Testing seven moments of two boson modes

The a are boson annihilation operators. Does any state have these means?
  (a) ⟨a₂⟩ = 0.24, ⟨a₁a₂⟩ = 0, ⟨a₁a₂²⟩ = 0, ⟨a₁†a₁⟩ = 0.8, ⟨a₂†a₂⟩ = 0.68, ⟨a₂†a₂²⟩ = 0.16, ⟨a₂†²a₂²⟩ = 0.64
  (b) ⟨a₂⟩ = −1.6, ⟨a₁a₂⟩ = −0.3, ⟨a₁a₂²⟩ = −0.1, ⟨a₁†a₁⟩ = 1.8, ⟨a₂†a₂⟩ = 0.7, ⟨a₂†a₂²⟩ = 0.1, ⟨a₂†²a₂²⟩ = 1
  (c) ⟨a₂⟩ = 0.7, ⟨a₁a₂⟩ = −0.7, ⟨a₁a₂²⟩ = −0.4, ⟨a₁†a₁⟩ = 0.5, ⟨a₂†a₂⟩ = 0.3, ⟨a₂†a₂²⟩ = 0.2, ⟨a₂†²a₂²⟩ = 0
  (d) ⟨a₂⟩ = −0.8, ⟨a₁a₂⟩ = 0.65, ⟨a₁a₂²⟩ = 0.3, ⟨a₁†a₁⟩ = 0.2, ⟨a₂†a₂⟩ = 1.4, ⟨a₂†a₂²⟩ = 0.5, ⟨a₂†²a₂²⟩ = 0.9

(a) For A = x₁·a₁ + x₂·a₂† + x₃·a₂†² with real x, every state has ⟨A†A⟩ = xᵀMx ≥ 0. Here Mᵢⱼ is the real part of ⟨Oᵢ†Oⱼ⟩, for the operators O in A. The given means are real, so the adjoint of each operator has the same mean:
  M₁₁ = ⟨a₁†a₁⟩; M₁₂ = ⟨a₁a₂⟩; M₁₃ = ⟨a₁a₂²⟩
  M₂₂ = 1 + ⟨a₂†a₂⟩; M₂₃ = 2⟨a₂⟩ + ⟨a₂†a₂²⟩
  M₃₃ = 2 + 4⟨a₂†a₂⟩ + ⟨a₂†²a₂²⟩
With the given numbers, M = [[0.8, 0, 0], [0, 1.68, 0.64], [0, 0.64, 5.36]]. No principal 2 × 2 minor is negative. Completing squares,
  25xᵀMx = 20x₁² + (2/21)(21x₂ + 8x₃)² + (2686/21)x₃².

No square has a negative coefficient, which proves nothing by itself. But the means are those of (2 + 2a₁† + a₂† + 2a₁†² + 2a₂†²)|0⟩, of squared norm 25.

(b) With the given numbers, M = [[1.8, −0.3, −0.1], [−0.3, 1.7, −3.1], [−0.1, −3.1, 5.8]]. Completing squares,
  10xᵀMx = (1/17)(−3x₁ + 17x₂ − 31x₃)² + (1/17)(−22x₁ + 5x₃)² − 11x₁².

The squared forms are independent, so a negative coefficient makes xᵀMx negative for some x, and no state has these means. For example, A = a₁ + 4a₂† + 2a₂†² demands 24 + 32⟨a₂⟩ + 8⟨a₁a₂⟩ + ⟨a₁†a₁⟩ + 32⟨a₂†a₂⟩ + 4⟨a₁a₂²⟩ + 16⟨a₂†a₂²⟩ + 4⟨a₂†²a₂²⟩ ≥ 0, but 24 + 32·(−1.6) + 8·(−0.3) + 1.8 + 32·0.7 + 4·(−0.1) + 16·0.1 + 4 = −0.2.

(c) With the given numbers, M = [[0.5, −0.7, −0.4], [−0.7, 1.3, 1.6], [−0.4, 1.6, 3.2]]. Completing squares,
  10xᵀMx = (1/5)(5x₁ − 7x₂ − 4x₃)² + (1/5)(4x₂ + 13x₃)² − 5x₃².

No state has these means: A = 3a₁ + 3a₂† − a₂†² demands 11 − 12⟨a₂⟩ + 18⟨a₁a₂⟩ + 9⟨a₁†a₁⟩ + 13⟨a₂†a₂⟩ − 6⟨a₁a₂²⟩ − 6⟨a₂†a₂²⟩ + ⟨a₂†²a₂²⟩ ≥ 0, but 11 − 12·0.7 + 18·(−0.7) + 9·0.5 + 13·0.3 − 6·(−0.4) − 6·0.2 = −0.4.

(d) With the given numbers, M = [[0.2, 0.65, 0.3], [0.65, 2.4, −1.1], [0.3, −1.1, 8.5]]. Completing squares,
  20xᵀMx = (1/4)(4x₁ + 13x₂ + 6x₃)² + (1/92)(23x₂ − 166x₃)² − (3186/23)x₃².

No state has these means: A = 9a₁ − 3a₂† − a₂†² demands 11 + 12⟨a₂⟩ − 54⟨a₁a₂⟩ + 81⟨a₁†a₁⟩ + 13⟨a₂†a₂⟩ − 18⟨a₁a₂²⟩ + 6⟨a₂†a₂²⟩ + ⟨a₂†²a₂²⟩ ≥ 0, but 11 + 12·(−0.8) − 54·0.65 + 81·0.2 + 13·1.4 − 18·0.3 + 6·0.5 + 0.9 = −0.8.